Randomly cut springs in a harmonic triangular superlattice: the zero-point energy

Atoms of mass 1 (A) and 1/2 (B) on the infinite triangular superlattice (a triangular lattice with A on one of its three sublattices and B on the others) have one displacement x each. An A site (1/3 of all) has 6 AB bonds, and a B site has 3 AB bonds and 3 BB bonds. A bond costs ½K(x_i − x_j)², with K = 1 (AB) and 1 (BB). Independently, with probability 2/3, each bond is removed.
Bound the quantum ground-state energy per atom, e, with ħ = 1.

Bounds and ranges, including those in percent, are rounded outwards (lower ends down, upper ends up). Gaps and other percentages come from the printed bounds.

Let ξ = 1 or 0 be the factor on a bond's stiffness, so that ξ_k = ⟨ξᵏ⟩ = 1/3 for every k ≥ 1. With D the force-constant matrix in mass-weighted coordinates, e = ½ tr √D per atom. This is 1.51365 to 1.51370 if every ξ = 1, and 0 if every ξ = 0. It is jointly concave in the ξ's and, as a trace norm, jointly convex in their square roots. By Jensen's inequality, the uniform crystal with ξ = 1/3 gives e ≤ 0.874, and that with ξ = 1/9 = ⟨√ξ⟩² gives e ≥ 0.504. The latter is also the energy of two pure domains, up to rounding.

At most μ₀ = 1 mode per atom can have ω > 0. The moments μ_k = tr Dᵏ per atom are sums over closed walks on the springs. Staying on one has the weight K(1/m_i + 1/m_j), and stepping to another at the same atom ±K/m. Using one bond j times brings a factor ξ_j:
μ₁ = 10ξ₁ = 10/3
μ₂ = 34ξ₂ + 90ξ₁² = 64/3
μ₃ = 118ξ₃ + 930ξ₁ξ₂ + 632ξ₁³ = 4484/27
μ₄ = 418ξ₄ + 4360ξ₁ξ₃ + 2462ξ₂² + 13840ξ₁²ξ₂ + 2840ξ₁⁴ = 117044/81
μ₅ = 1510ξ₅ + 19550ξ₁ξ₄ + 24460ξ₂ξ₃ + 84080ξ₁²ξ₃ + 93680ξ₁ξ₂² + 127520ξ₁³ξ₂ + 1520ξ₁⁵ = 3294500/243

Now 2e sums ω over the modes, and μ_k sums ω²ᵏ. By Hölder's inequality, e ≤ ½√(μ₀μ₁) ≤ 0.9129 and e ≥ ½√(μ₁³/μ₂) ≥ 0.6588. Polynomials that are nonnegative for ω ≥ 0 and have no odd power beyond ω, summed over the modes, do better:
(ω − 1)²(ω − 3)²(ω² + 8ω + 19) = ω⁶ − 23ω⁴ + 235ω² − 384ω + 171 ≥ 0, so 768e ≤ 171μ₀ + 235μ₁ − 23μ₂ + μ₃, or e ≤ 0.8200.
ω(ω − 2)²(ω − 3)²(31ω³ + 310ω² + 1111ω + 1500) = 31ω⁸ − 842ω⁶ + 8623ω⁴ − 50004ω² + 54000ω ≥ 0, so 108000e ≥ 50004μ₁ − 8623μ₂ + 842μ₃ − 31μ₄, or e ≥ 0.7200.

Such polynomials with n double roots need the moments up to μ_2n, and the best roots are Gauss nodes. The moments are exact, from an expansion in the fluctuations of ξ with the listed number of terms.
n | μ_2n/μ_(2n−1) | terms | e ≥ | e ≤ | gap/upper bound | seconds from n − 1 to n
2 | 8.70 | 446 | 0.721 | 0.818 | 12% | 0.004
3 | 9.92 | 4719 | 0.740 | 0.795 | 6.9% | 0.02
4 | 10.7 | 48456 | 0.749 | 0.786 | 4.7% | 0.4
5 | 11.4 | 478014 | 0.7536 | 0.7797 | 3.3% | 2
In all, 0.7536 ≤ e ≤ 0.7797.

The random mixture lies 49.3% to 54.6% above two pure domains. At other probabilities, with n = 4:
probability | μ₁ | μ₂ | e ≥ | e ≤ | excess over domains
0.1 | 9 | 103.5 | 1.4232 | 1.4302 | 4.4% to 5.0%
0.25 | 7.5 | 76.125 | 1.2829 | 1.2916 | 13.0% to 13.8%
0.5 | 5 | 39.5 | 0.9996 | 1.0183 | 32.0% to 34.6%
0.75 | 2.5 | 14.125 | 0.5955 | 0.6138 | 57.3% to 62.3%
0.9 | 1 | 4.3 | 0.26108 | 0.26266 | 72.4% to 73.6%